Branching on symmetry in a 2-RDM bound: 6 electrons in 6 orbitals of [H₂B···H···CH₃]⁻ with H1 1.39 Å from B and 1.31 Å from C

The reacting complex [H₂B···H···CH₃]⁻, with H1 1.39 Å from B and 1.31 Å from C, in a straight line. Bond lengths in Å: B–H4 1.16. We keep 6 electrons in 6 atom-centred combinations of RHF/6-31G orbitals, and freeze the other 12. They are 1 = sp(B→H4), 2 = s(H4), 3 = s(H1), 4 = sp(C→H1), 5 = sp(B→H1), 6 = p(B).

H = Σ h_pq E_pq + ½ Σ (pq|rs)(E_pq E_rs − δ_qr E_ps), where E_pq = a_p†a_q + b_p†b_q, and a and b annihilate up and down electrons. Our bounds are for this finite model, defined by these rounded integrals, with h_pq = h_qp, (pq|rs) = (qp|rs) = (rs|pq) and all others zero. Repulsion integrals under 2 were replaced by their mean field. All energies are in millihartree.
h11 = −1710, h22 = −1561, h33 = −1826, h44 = −1574, h55 = −1784, h66 = −1647, h12 = −386, h13 = 12, h14 = 9, h15 = −128, h23 = −29, h24 = 1, h25 = −42, h34 = −337, h35 = −314, h45 = 21
(11|11) = 611, (11|22) = 453, (11|33) = 319, (11|44) = 201, (11|55) = 481, (11|66) = 481, (22|22) = 839, (22|33) = 229, (22|44) = 161, (22|55) = 326, (22|66) = 338, (33|33) = 928, (33|44) = 461, (33|55) = 434, (33|66) = 324, (44|44) = 689, (44|55) = 248, (44|66) = 206, (55|55) = 566, (55|66) = 462, (66|66) = 481
(12|12) = 12, (13|13) = 5, (15|15) = 50, (16|16) = 57, (25|25) = 8, (26|26) = 4, (34|34) = 12, (35|35) = 11, (36|36) = 3, (56|56) = 59
(11|12) = 7, (11|13) = 12, (11|14) = 3, (11|15) = 22, (11|23) = −2, (11|35) = −13, (11|45) = 7, (22|12) = 5, (22|13) = 10, (22|14) = 2, (22|15) = 22, (22|23) = −3, (22|25) = −35, (22|35) = −9, (22|45) = 3, (33|12) = −11, (33|13) = −30, (33|15) = 15, (33|23) = −5, (33|24) = −2, (33|25) = 17, (33|34) = 4, (33|35) = −2, (44|12) = −5, (44|13) = −14, (44|15) = 8, (44|24) = −3, (44|25) = 8, (44|34) = −4, (44|35) = −7, (44|45) = 13, (55|12) = −14, (55|13) = −3, (55|14) = 2, (55|15) = 19, (55|23) = −2, (55|25) = 20, (55|34) = −3, (55|35) = 5, (55|45) = 6, (66|12) = −6, (66|13) = 5, (66|14) = 2, (66|15) = 13, (66|23) = −2, (66|25) = 9, (66|35) = −6, (66|45) = 5
(12|15) = 5, (12|25) = −3, (13|15) = −4, (13|25) = −2, (14|15) = 2, (15|25) = −5, (15|35) = 2, (16|26) = 3, (16|56) = 30, (26|56) = 3, (34|45) = −2

We want a narrow window on the energy E of the lowest singlet. Does symmetry help more than further positivity conditions? The variational 2-RDM (two-electron reduced density matrix) lower bound, or bootstrap, is a semidefinite program. Its unknowns are the one- and two-body moments (expectation values), and it minimizes ⟨H⟩ under conditions that the true state meets. The moments that it finds, the minimizer, need not be those of any state. They can be taken real, and averaged over spin rotations and the changes of orbitals' signs that leave H unchanged. We start with the sum rules ⟨N⟩ = 6, ⟨E_pq N⟩ = 6⟨E_pq⟩ and ⟨S²⟩ = 0, and with ⟨O†O⟩ ≥ 0 for every O that removes two electrons (the P condition), adds two (Q) or moves one (G). Our plan from the start is to branch on a symmetry. In the first step we compare that with some cheap conditions, and then we set a target for the gap. At each later step we try further conditions, going on to larger ones, up to a limit, if none gains much. We shortlist them by their results, and from that list keep the cheapest that meets the target, or else the cheapest that gains at least two thirds as much as the best.

For orbital 1, say, α1 = a1†a1, β1 = b1†b1, α1′ = 1 − α1, n1 = E11, m1 = 2 − n1, q1 = n1 − 1, S1 is its spin, and s1 projects on single occupation. A configuration lists the number of electrons in each orbital. The upper bound comes from a trial state, here the lowest singlet eigenvector, at −6595.447. Its main configurations, with their weights rounded down, are 110220 17.9%, 111210 15.7%, 111120 14.2%, 020220 7.6%, 021120 6.4%, 021210 6.2%. Numbers are computed in floating point unless they are called proved. Proved bounds are rounded outwards. Unproved energies and gains can be off by 1 in their last digit, as we round them so that they add up. Working uses the printed numbers, an expectation value given without working uses the unrounded moments, and a 0 may be a small number rounded.

Step 1. P, Q and G give −6602.929, which leaves a gap of 7.482. We show a few of the moments, rounded, in units of 10⁻⁴. We mostly pick ones that differ a lot from the trial state's, or that a test below depends on.
moment | meaning | trial state | minimizer
n6 | electrons in p(B) | 592 | 1207
q4q5 | excess electrons in sp(C→H1) times excess electrons in sp(B→H1) | 2527 | 2380
S3·S5 | spin correlation of s(H1) and sp(B→H1) | −2041 | −2156
S4·S6 | spin correlation of sp(C→H1) and p(B) | 0 | −248
S5·S6 | spin correlation of sp(B→H1) and p(B) | 0 | −81
E51 | an electron from sp(B→H4) to sp(B→H1) | 79 | 123
E61E65 | electrons from sp(B→H4) to p(B) and from sp(B→H1) to p(B) | −197 | −386
Against the trial state, the minimizer changes the terms of H that move no electrons by −14.00. Among the others, it saves most on moving an electron from sp(B→H4) to sp(B→H1) (−1.62), then two electrons from sp(B→H4) and sp(B→H1) to p(B) (−1.14), then a pair from sp(B→H1) to p(B) (−0.73).

To find the numbered tests, we scan thousands of simple inequalities at the minimizer, and pick a few that it breaks, favouring short ones with a large estimated gain.

(1) X = α3 + α4 + α5 − 1 takes integer values, so X(X − 1) ≥ 0.
⟨½X(X − 1)⟩ = ⟨1 − α3 − α4 − α5 + α3α4 + α3α5 + α4α5⟩ = 10000 − 4138 − 7849 − 7410 + 2047 + 1784 + 5540 = −26, which is impossible. The trial state gives 2.9.

Erdahl's T1 condition is ⟨O†O + OO†⟩ ≥ 0 for any sum O of products of three annihilators. The three-body terms cancel. T2 is like T1, but for products of a creator followed by two annihilators. T2′ extends T2 by letting each of its two squares add its own single annihilators, on any of the same orbitals, to O. Braces limit O to some orbitals. Three sets in braces give the orbitals for each of O's three factors. Doublet or quartet limits O to that spin.
A condition's cost is its number of Lagrange multipliers: one for an equation or inequality, and r(r + 1)/2 for each spin block with r rows, which makes 2034 for P, Q and G. Its least eigenvalue is that of its matrix at the current minimizer, in the moments' units, with a row for each distinct product of operators. Its gain is the rise in the bound when we add it and solve again.
To search for good orbitals for a type of condition, we estimate the gains of many choices, solve with up to three of the most promising, and list the best. Other candidates may just take the orbitals of a numbered test. In all we solve with 12 conditions, and list 5.
condition | cost | least eigenvalue | gain
(1) for every choice of orbitals | 20 | – | 0.681
T1 on {3,4,5} | 37 | −45 | 1.900
T2 on {1,2} | 39 | 5.6 | 0.000
quartet T2 on {3,4,5} | 45 | −37 | 0.976
T2′ on {4,5}†{4}{3,4,5} | 146 | −8.2 | 0.099

Now consider symmetry. Every term of H changes the number of electrons in {6} by an even amount, so an eigenstate can be taken to have a definite parity there, which is that of the number of singly occupied orbitals.
{6} is even in the trial state, which requires −s6 = 0. The minimizer has ⟨−s6⟩ = −434, which shows that it mixes in the other parity.

We can ask that a few orbitals have a positive reduced density matrix, with only the electron numbers and spins that the other orbitals can complete. Its higher moments are new unknowns, shared with any other condition on those orbitals.
We can add the density matrix of such a set with both parities, or branch: solve once with only its even states and once with only its odd ones, and take the lower of the two bounds.
orbitals | both parities | even | odd | gain
{6} | −6602.929 | −6601.350 | −6557.933 | 1.579
As planned, we branch on {6}, which gains less than the best of the conditions above, even though we put a low cap on their cost. Adding all of T1 instead would gain 6.492 at a cost of 2695. The odd branch is already above the trial state, so only the even one needs more work, and its gap is 5.903. We set a target of 1. From now on, a density matrix keeps only the states that can occur in that branch.

Step 2.
moment | meaning | trial state | minimizer
n6 | electrons in p(B) | 592 | 904
S1·S2 | spin correlation of sp(B→H4) and s(H4) | −4311 | −4378
S1·S5 | spin correlation of sp(B→H4) and sp(B→H1) | 44 | 116
E65² | a pair from sp(B→H1) to p(B) | −2415 | −2659
E61E65 | electrons from sp(B→H4) to p(B) and from sp(B→H1) to p(B) | −197 | −424

(2) This tests the spins and occupations of sp(B→H4), s(H4) and sp(B→H1) with the T2 operators u = a5†a1a2, v = a5†a1a4 and w = b5†a1b2, writing (u,v) for ⟨u†v + vu†⟩.
(u,u) = ⟨α1α2α5′ + α1′α2′α5⟩ = ⟨α5 + α1α2 − α1α5 − α2α5⟩ = 7526 + 14 − 3529 − 4030 = −19, which is already impossible
(v,v) = ⟨α1α4α5′ + α1′α4′α5⟩ = ⟨α5 + α1α4 − α1α5 − α4α5⟩ = 7526 + 3700 − 3529 − 5621 = 2076
(w,w) = ⟨α1β2β5′ + α1′β2′β5⟩ = ⟨β5 + α1β2 − α1β5 − β2β5⟩ = 7526 + 2933 − 3452 − 4030 = 2977
(u,v) = ⟨a4†a2α1 − a4†a2α5⟩ = 214 − 81 = 133
(u,w) = ⟨a2†b5†b2a5⟩ = 78
(v,w) = ⟨a4†b5†b2a5⟩ = 32
For O = 20u − v − w, (O,O) = 400(−19) + 2076 + 2977 − 40(133) − 40(78) + 2(32) = −10923, which is impossible. The trial state gives 6177. Mixing in 10923/17100 ≈ 64% of the trial state would repair it, so alone it can close at most that much of the gap.

(3) X = α1 + α2 − α5 takes integer values, so X(X − 1) ≥ 0.
⟨½X(X − 1)⟩ = ⟨α5 + α1α2 − α1α5 − α2α5⟩ = 7526 + 14 − 3529 − 4030 = −19, which is impossible. The trial state gives 17.

A density matrix has a row for each allowed state. Higher moments are chosen to make the least eigenvalue as large as possible, even where kept conditions share them.
We solve with 14 conditions, and list 7.
condition | cost | least eigenvalue | gain
(2) alone | 1 | – | 0.587
doublet T1 on {3,4,5} | 36 | −46 | 1.606
T1 on {3,4,5} | 37 | −46 | 1.606
quartet T2 on {3,4,5} | 45 | −18 | 0.521
density matrix of {3,4,5} | 104 | −3.2 | 2.538
density matrix of {1,2,5} | 104 | −3.1 | 1.137
T2 on {1,2,4,5}†{2}{1,5} | 172 | −38 | 0.818
We keep the density matrix of {3,4,5}, and the gap falls to 3.365.

Step 3.
moment | meaning | trial state | minimizer
S1·S2 | spin correlation of sp(B→H4) and s(H4) | −4311 | −4344
S1·S5 | spin correlation of sp(B→H4) and sp(B→H1) | 44 | 111
S2·S5 | spin correlation of s(H4) and sp(B→H1) | −52 | −120
E32 | an electron from s(H4) to s(H1) | 281 | 418
E12E41 | electrons from s(H4) to sp(B→H4) and from sp(B→H4) to sp(C→H1) | −632 | −727

(4) This tests the amplitude for moving an electron from s(H4) to sp(C→H1) with the T1 operators u = a1a2a6 and v = a1a4a6.
(u,u) = ⟨α1α2α6 + α1′α2′α6′⟩ = ⟨1 − α1 − α2 − α6 + α1α2 + α1α6 + α2α6⟩ = 1
(v,v) = ⟨α1α4α6 + α1′α4′α6′⟩ = ⟨1 − α1 − α4 − α6 + α1α4 + α1α6 + α4α6⟩ = 1114
(u,v) = ⟨−a4†a2 + a4†a2α1 + a4†a2α6⟩ = 96
For O = 17u − v, (O,O) = 289(1) + 1114 − 34(96) = −1861, which is impossible. The trial state gives 299.

We solve with 25 conditions, and list 11.
condition | cost | least eigenvalue | gain
(4) with any coefficients | 3 | −7.4 | 0.277
doublet T1 on {2}{6}{1,3} | 10 | −7.9 | 0.335
T1 on {1}{6}{2,4} | 13 | −7.4 | 0.277
T1 on {5}{2,3}{3,4} | 34 | −7.7 | 0.314
T1 on {3,4,5} | 37 | 0.71 | 0.000
quartet T2 on {1,2,5} | 45 | −9.0 | 0.142
density matrix of {1,2,5} | 104 | −1.7 | 0.552
T2 on {1,2,4,5}†{1,2}{1,2} | 146 | −6.6 | 0.056
T1 on {1,2,3,5} | 220 | −18 | 0.638
doublet T1 on {1,6}{1,2,5}{2,3,5,6} | 435 | −20 | 0.890
T2′ on {1,2,3,5}†{2}{1,2,3} | 442 | −15 | 0.325
The last addition has cut the gain of T1 on {3,4,5} from 1.606 to 0.000. We keep T1 on {1,2,3,5}, and the gap falls to 2.727.

Step 4.
moment | meaning | trial state | minimizer
q2n6 | excess electrons in s(H4) times electrons in p(B) | 37 | 15
S1·S2 | spin correlation of sp(B→H4) and s(H4) | −4311 | −4331
S1·S5 | spin correlation of sp(B→H4) and sp(B→H1) | 44 | 116
S2·S5 | spin correlation of s(H4) and sp(B→H1) | −52 | −123
E32 | an electron from s(H4) to s(H1) | 281 | 421
Against the trial state, the minimizer changes the terms of H that move no electrons by −3.31. Among the others, it saves most on moving an electron from s(H4) to s(H1) (−1.05), then two electrons from sp(B→H4) and sp(B→H1) to p(B) (−0.94), then an electron from sp(B→H4) to s(H1) (−0.70).

(5) This tests the amplitude for moving an electron from sp(B→H4) to s(H1) with the T1 operators u = a1a2a6 and v = a2a3a6.
(u,u) = ⟨α1α2α6 + α1′α2′α6′⟩ = ⟨1 − α1 − α2 − α6 + α1α2 + α1α6 + α2α6⟩ = 1
(v,v) = ⟨α2α3α6 + α2′α3′α6′⟩ = ⟨1 − α2 − α3 − α6 + α2α3 + α2α6 + α3α6⟩ = 2744
(u,v) = ⟨a3†a1 − a3†a1α2 − a3†a1α6⟩ = 156
For O = 20u − v, (O,O) = 400(1) + 2744 − 40(156) = −3096, which is impossible. The trial state gives 780.

A triangle inequality says that the probabilities of an occupation pattern on three spin orbitals and of its opposite have a nonnegative sum.
We solve with 17 conditions, and list 9.
condition | cost | least eigenvalue | gain
(5) with any coefficients | 3 | −7.9 | 0.385
doublet T1 on {2}{6}{1,3} | 10 | −7.9 | 0.385
T1 on {2}{6}{1,3} | 13 | −7.9 | 0.385
quartet T2 on {1,2,5} | 45 | −5.0 | 0.045
density matrix of {1,2,5} | 104 | −1.4 | 0.311
T2 on {1,2,3,5}†{2}{1,3,5} | 378 | −14 | 0.426
T1 on {3,5}{3,4,6}{1,3,4,5} | 423 | −12 | 0.745
doublet T1 on {1,6}{1,2,5}{2,3,5,6} | 435 | −16 | 0.675
all triangle inequalities | 440 | −4.6 | 0.030
We keep T1 on {3,5}{3,4,6}{1,3,4,5}, and the gap falls to 1.982.

Step 5.
moment | meaning | trial state | minimizer
S1·S2 | spin correlation of sp(B→H4) and s(H4) | −4311 | −4331
S1·S5 | spin correlation of sp(B→H4) and sp(B→H1) | 44 | 109
S2·S5 | spin correlation of s(H4) and sp(B→H1) | −52 | −117
E31m1 | an electron from sp(B→H4) to s(H1), times holes in sp(B→H4) | −28 | −53
E61E65 | electrons from sp(B→H4) to p(B) and from sp(B→H1) to p(B) | −197 | −287

(6) This tests the amplitude for moving an electron from s(H4) to sp(C→H1) with the T2 operators u = b1†a1a2, v = b3†a1a2, w = b1†a1a4 and x = b5†a2a5.
(u,u) = ⟨α1β1′α2 + α1′β1α2′⟩ = ⟨β1 − α1β1 + α1α2 − β1α2⟩ = 8
(v,v) = ⟨α1α2β3′ + α1′α2′β3⟩ = ⟨β3 + α1α2 − α1β3 − α2β3⟩ = 17
(w,w) = ⟨α1β1′α4 + α1′β1α4′⟩ = ⟨β1 − α1β1 + α1α4 − β1α4⟩ = 2865
(x,x) = ⟨α2α5β5′ + α2′α5′β5⟩ = ⟨β5 + α2α5 − α2β5 − α5β5⟩ = 1722
(u,v) = ⟨b3†b1 − b3†b1α1 − b3†b1α2⟩ = −5
(u,w) = ⟨a4†a2α1 − a4†a2β1⟩ = 140
(u,x) = ⟨a1†b5†b1a5⟩ = −73
(v,w) = ⟨−a4†b3†b1a2⟩ = 13
(v,x) = ⟨a5†b3†b5a1⟩ = 6
(w,x) = 0
For O = 20u + 5v − w + x, (O,O) = 400(8) + 25(17) + 2865 + 1722 + 200(−5) − 40(140) + 40(−73) − 10(13) + 10(6) − 2(0) = −1378, which is impossible. The trial state gives 1557. So alone it can close at most 1378/2935 ≈ 47% of the gap.

We solve with 25 conditions, and list 11.
condition | cost | least eigenvalue | gain
(6) alone | 1 | – | 0.049
quartet T2 on {1,2,3} | 45 | −4.1 | 0.033
density matrix of {1,2,5} | 104 | −0.72 | 0.146
doublet T1 on {6}{1,5}{1,2,3,4,5} | 136 | −8.4 | 0.154
T1 on {6}{2,3,5}{1,2,3,4,5} | 276 | −12 | 0.270
quartet T2 on {2,3,4,5} | 300 | −8.7 | 0.468
T2 on {1,2,5}†{1,3}{2,5} | 378 | −3.7 | 0.094
doublet T1 on {1,6}{1,2,5}{2,3,5,6} | 435 | −9.5 | 0.136
all triangle inequalities | 440 | 0 | 0.000
quartet T2 on {2,3,4,5}†{1,2,5}{2,3,4,5} | 666 | −15 | 0.940
T1 on {1,2,3,4,5} | 875 | −14 | 0.444
We keep quartet T2 on {2,3,4,5}†{1,2,5}{2,3,4,5}, and the gap falls to 1.042.

Step 6.
moment | meaning | trial state | minimizer
n6 | electrons in p(B) | 592 | 633
S1·S3 | spin correlation of sp(B→H4) and s(H1) | −28 | −37
S2·S3 | spin correlation of s(H4) and s(H1) | 24 | 34
E52 | an electron from s(H4) to sp(B→H1) | −274 | −271
E61E65 | electrons from sp(B→H4) to p(B) and from sp(B→H1) to p(B) | −197 | −328

We solve with 10 conditions, and list 5.
condition | cost | least eigenvalue | gain
quartet T2 on {2,3,4,5} | 300 | −2.4 | 0.047
quartet T2 on {1,3,4,5} | 300 | −2.9 | 0.050
density matrix of {1,3,4,5} | 740 | −0.18 | 0.380
doublet T1 on {1,2,3,5,6} | 820 | −15 | 0.165
T1 on {1,2,4,5,6} | 875 | −18 | 0.158
We keep quartet T2 on {1,3,4,5}, and the gap falls to 0.992.

That meets the target. Without branching, the same additions and the density matrix of {6} with both parities would leave 1.419. For comparison, the even branch would leave 0.899 with all of T1 at a cost of 2695, or 0.030 with all of T2′ at a cost of 30201.

For the conditions that we kept, the Lagrange multipliers write H as a constant plus terms with nonnegative expectation values (a sum-of-squares certificate, too long to print). Rounding them and the trial state, checking in exact arithmetic and rounding the result outwards proves that the odd branch is at least −6557.934, and that −6596.440 ≤ E ≤ −6595.447.
Evaluating the certificate in the trial state shows where the remaining gap is, rounded so as to add up: 0.134 in P, 0.097 in Q, 0.234 in G, 0.060 in the density matrix of {3,4,5}, 0.054 in T1 on {1,2,3,5}, 0.109 in T1 on {3,5}{3,4,6}{1,3,4,5}, 0.270 in quartet T2 on {2,3,4,5}†{1,2,5}{2,3,4,5} and 0.034 in quartet T2 on {1,3,4,5}. The other condition has under 0.001.